Density-matrix bounds for methyllithium (LiCH₃) as the orbital space grows

The model geometry is C3v, with these bond lengths in Å: Li–C 1.98; each C–H 1.10. Angle: H1–C–H2 106°. H(M) is the Coulomb Hamiltonian of 8 electrons in the 4 highest filled orbitals of restricted Hartree–Fock/cc-pVDZ and the first M − 4 of their MP2 natural virtual orbitals, with 2 inner orbitals (2 a′) kept full. This finite model is defined by its integrals in double precision, and its lower bounds say nothing about the continuum.

Orbitals (Cs labels; main atomic weights; outer means beyond the valence shells):
1 (a′): σ(C–H); C 2s 52%, H 1s 43%
2 (a′): σ(C–H1); C 2p 54%, H1 1s 31%
3 (a″): σ(C–H2, C–H3); C 2p 54%, H2/H3 1s 46%
4 (a′): σ(Li–C); C 2p 74%, Li 2s 11%
5 (a′): partly outer C p
6 (a′): σ*(C–H1); C 2p 43%, H1 1s 33%
7 (a″): σ*(C–H2, C–H3); H2/H3 1s 50%, C 2p 43%
8 (a′): σ*(C–H); H 1s 48%, C 2s 39%
9 (a′), 10 (a″), 11 (a′): outer

E(M) is its lowest singlet eigenvalue, in millihartree (mEh) from the Hartree–Fock determinant Φ, at −47.0209 hartree. How tight are the lower bounds at M = 5, 7, 8, 10 and 11, and does a bound for one space hold in the next?

Energy bounds are rounded outwards (lower ones down, upper ones up), and the tabulated MP2, CCSD and CCSD(T) energies towards E. The gaps and percentages that follow come from the printed numbers, and are rounded up where marked ≤.

⟨H⟩ is linear in the one- and two-electron density matrices (the moments), so its minimum under conditions that every state obeys is a lower bound, here certified in interval arithmetic. The minimizing moments are called the optimum. With annihilators a, occupations n = a†a and their total N, ⟨B†B⟩ ≥ 0 for any linear combination B of monomials aa (D), a†a† (Q) or a†a (G). For aaa (T1) or a†aa (T2), the three-electron terms cancel in ⟨B†B + BB†⟩ ≥ 0. The moments are spin-invariant, and obey the sum rules ⟨X(N − 8)⟩ = ⟨XS_z⟩ = 0 for X = 1 or a†a.

The MP2 occupations of orbitals 5 to 11 are 0.023, 0.019, 0.019, 0.014, 0.010, 0.010, 0.0072. Full CI gives the trial states Ψ, which are numerically exact.
M | determinants | totally symmetric singlet functions | distinct moments | E ≤
5 | C(5,4)² = 25 | 11 | 118 | −12.3236
7 | C(7,4)² = 1,225 | 260 | 365 | −51.0242
8 | C(8,4)² = 4,900 | 924 | 616 | −82.331
10 | C(10,4)² = 44,100 | 7,028 | 1,391 | −104.66
11 | C(11,4)² = 108,900 | 16,542 | 2,041 | −116.85

Lower bounds, each with its gap over the correlation energy −E(M) and its seconds (– was not run):
M | DQ | DQG | DQG+T1 | DQG+T1+T2
5 | −12.3237 (≤ 0.00082%, 0.04) | −12.3237 (≤ 0.00082%, 0.08) | −12.3237 (≤ 0.00082%, 0.2) | −12.3237 (≤ 0.00082%, 0.4)
7 | −244.3 (379%, 0.2) | −54.75 (7.3%, 0.4) | −52.419 (2.7%, 0.7) | −51.1388 (0.22%, 3.4)
8 | −509 (518%, 0.3) | −97.12 (18%, 0.7) | −85.99 (4.4%, 1.4) | −82.654 (0.39%, 10)
10 | −739 (606%, 2.3) | −130.6 (25%, 3.5) | −115.45 (10%, 9.0) | –
11 | −890 (662%, 6.3) | −147.9 (27%, 8.0) | −133.38 (14%, 19) | –
At M = 5 there are only two holes, for which Q is exact.

At M = 7 (moments are uncertified), the DQG optimum violates T1, for example on orbitals 2 [σ(C–H1)], 4 [σ(Li–C)], 5 [partly outer C p] and 6 [σ*(C–H1)]. Take B₁ = a₆↑a₅↑a₂↑ and B₂ = a₆↑a₅↑a₄↑ (braces are anticommutators).
rounded mean of | Ψ | DQG
{B₁†, B₁} = n₂↑n₅↑n₆↑ + (1−n₂↑)(1−n₅↑)(1−n₆↑) = 1 − n₂↑ − n₅↑ − n₆↑ + n₂↑n₅↑ + n₂↑n₆↑ + n₅↑n₆↑ | 0.0006 | 0.0007
{B₂†, B₂} = n₄↑n₅↑n₆↑ + (1−n₄↑)(1−n₅↑)(1−n₆↑) | 0.0006 | −0.0001
{B₁†, B₂} = [n₅↑n₆↑ − (1−n₅↑)(1−n₆↑)]a†₂↑a₄↑ = −(1 − n₅↑ − n₆↑)a†₂↑a₄↑ | −0.0004 | −0.0008
The last column's −0.0001 for B₂ is already impossible, and the cross term makes it worse. For B = B₁ + B₂, ⟨B†B + BB†⟩ = 0.0007 − 0.0001 − 2×0.0008 = −0.0010, against 0.0004 in Ψ. Alone, this 2×2 block gives E ≥ −54.72, closing 0.8% of the gap.

At M = 7, the DQG optimum violates T2, for example on orbitals 2 [σ(C–H1)], 3 [σ(C–H2, C–H3)], 4 [σ(Li–C)], 6 [σ*(C–H1)] and 7 [σ*(C–H2, C–H3)]. Take B₁ = a†₄↓a₇↑a₆↑, B₂ = a†₆↓a₇↑a₂↑ and B₃ = a†₆↓a₆↑a₃↑.
rounded mean of | Ψ | DQG
{B₁†, B₁} = (1−n₄↓)n₆↑n₇↑ + n₄↓(1−n₆↑)(1−n₇↑) = n₄↓ − n₄↓n₆↑ − n₄↓n₇↑ + n₆↑n₇↑ | 0.9731 | 0.9765
{B₂†, B₂} = n₂↑(1−n₆↓)n₇↑ + (1−n₂↑)n₆↓(1−n₇↑) | 0.0112 | 0.0100
{B₃†, B₃} = n₃↑n₆↑(1−n₆↓) + (1−n₃↑)(1−n₆↑)n₆↓ | 0.0045 | 0.0036
{B₁†, B₂} = −[n₇↑ + (1−n₇↑)]a†₆↑a†₆↓a₄↓a₂↑ = −a†₆↑a†₆↓a₄↓a₂↑ | 0.0084 | 0.0205
{B₁†, B₃} = −[n₆↑ + (1−n₆↑)]a†₆↓a†₇↑a₄↓a₃↑ = −a†₆↓a†₇↑a₄↓a₃↑ | 0.0084 | 0.0205
{B₂†, B₃} = [(1−n₆↓) + n₆↓]a†₂↑a†₇↑a₆↑a₃↑ = a†₂↑a†₇↑a₆↑a₃↑ | −0.0060 | −0.0063
For B = B₁ − 11B₂ − 17B₃, the last column gives ⟨B†B + BB†⟩ = 0.9765 + 121×0.0100 + 289×0.0036 − 22×0.0205 − 34×0.0205 − 374×0.0063 = −0.2773, against 0.9144 in Ψ. Alone, this 3×3 block gives E ≥ −54.63, closing 3.2% of the gap.

At M = 8, the DQG optimum violates T1, for example on orbitals 1 [σ(C–H)], 2 [σ(C–H1)], 3 [σ(C–H2, C–H3)], 7 [σ*(C–H2, C–H3)] and 8 [σ*(C–H)]. Take B₁ = a₇↑a₂↑a₁↓ and B₂ = a₈↓a₃↑a₂↑.
rounded mean of | Ψ | DQG
{B₁†, B₁} = n₁↓n₂↑n₇↑ + (1−n₁↓)(1−n₂↑)(1−n₇↑) = 1 − n₁↓ − n₂↑ − n₇↑ + n₁↓n₂↑ + n₁↓n₇↑ + n₂↑n₇↑ | 0.0106 | 0.0089
{B₂†, B₂} = n₂↑n₃↑n₈↓ + (1−n₂↑)(1−n₃↑)(1−n₈↓) | 0.0055 | −0.0001
{B₁†, B₂} = −[n₂↑ + (1−n₂↑)]a†₁↓a†₇↑a₈↓a₃↑ = −a†₁↓a†₇↑a₈↓a₃↑ | 0.0031 | 0.0036
The last column's −0.0001 for B₂ is already impossible, and the cross term makes it worse. For B = B₁ − 2B₂, ⟨B†B + BB†⟩ = 0.0089 − 4×0.0001 − 4×0.0036 = −0.0059, against 0.0202 in Ψ. Alone, this 2×2 block gives E ≥ −97.08, closing 0.3% of the gap.

At M = 8, the DQG optimum violates T2, for example on orbitals 1 [σ(C–H)], 2 [σ(C–H1)], 5 [partly outer C p], 6 [σ*(C–H1)] and 8 [σ*(C–H)]. Take B₁ = a†₈↓a₆↑a₁↑, B₂ = a†₈↓a₈↑a₂↑ and B₃ = a†₅↓a₈↑a₂↑, with {B₁†, B₃} = 0.
rounded mean of | Ψ | DQG
{B₁†, B₁} = n₁↑n₆↑(1−n₈↓) + (1−n₁↑)(1−n₆↑)n₈↓ = n₈↓ + n₁↑n₆↑ − n₁↑n₈↓ − n₆↑n₈↓ | 0.0111 | 0.0074
{B₂†, B₂} = n₂↑n₈↑(1−n₈↓) + (1−n₂↑)(1−n₈↑)n₈↓ | 0.0068 | 0.0047
{B₃†, B₃} = n₂↑(1−n₅↓)n₈↑ + (1−n₂↑)n₅↓(1−n₈↑) | 0.0081 | 0.0036
{B₁†, B₂} = [(1−n₈↓) + n₈↓]a†₁↑a†₆↑a₈↑a₂↑ = a†₁↑a†₆↑a₈↑a₂↑ | −0.0063 | −0.0060
{B₂†, B₃} = −[n₂↑n₈↑ − (1−n₂↑)(1−n₈↑)]a†₅↓a₈↓ = (1 − n₂↑ − n₈↑)a†₅↓a₈↓ | 0.0007 | 0.0030
For B = B₁ + B₂ − B₃, the last column gives ⟨B†B + BB†⟩ = 0.0074 + 0.0047 + 0.0036 − 2×0.0060 − 2×0.0030 = −0.0023, against 0.0120 in Ψ. Alone, this 3×3 block gives E ≥ −97.04, closing 0.5% of the gap.

The best bounds enclose the fall in E at each step. The last two columns name the first trial state that lies below the smaller space's lower bound.
step | at least | at most | undercuts DQG | undercuts DQ
5 → 7 | −12.3237 − (−51.0242) = 38.7005 | −12.3236 − (−51.1388) = 38.8152 | M = 7 | M = 7
7 → 8 | −51.1388 − (−82.331) = 31.1922 | −51.0242 − (−82.654) = 31.6298 | M = 8 | none here
8 → 10 | −82.654 − (−104.66) = 22.006 | −82.331 − (−115.45) = 33.119 | M = 10 | none here
10 → 11 | −115.45 − (−116.85) = 1.4 | −104.66 − (−133.38) = 28.72 | none here | none here
So a bound does not carry over: the best one for M = 5, 7, 8 or 10 is provably false in the next space.

Floating-point approximations, and the side of E(M) on which the bounds put them:
M | MP2 | CCSD | CCSD(T)
5 | −8.1 above | −12.3237 undecided | −12.3237 undecided
7 | −42.8 above | −50.71 above | −50.887 above
8 | −67.9 above | −81.78 above | −82.06 above
10 | −89.1 above | −103.79 above | −104.26 above
11 | −100.7 above | −115.80 above | −116.39 above
With all 37 virtual orbitals, MP2 gives −168.2.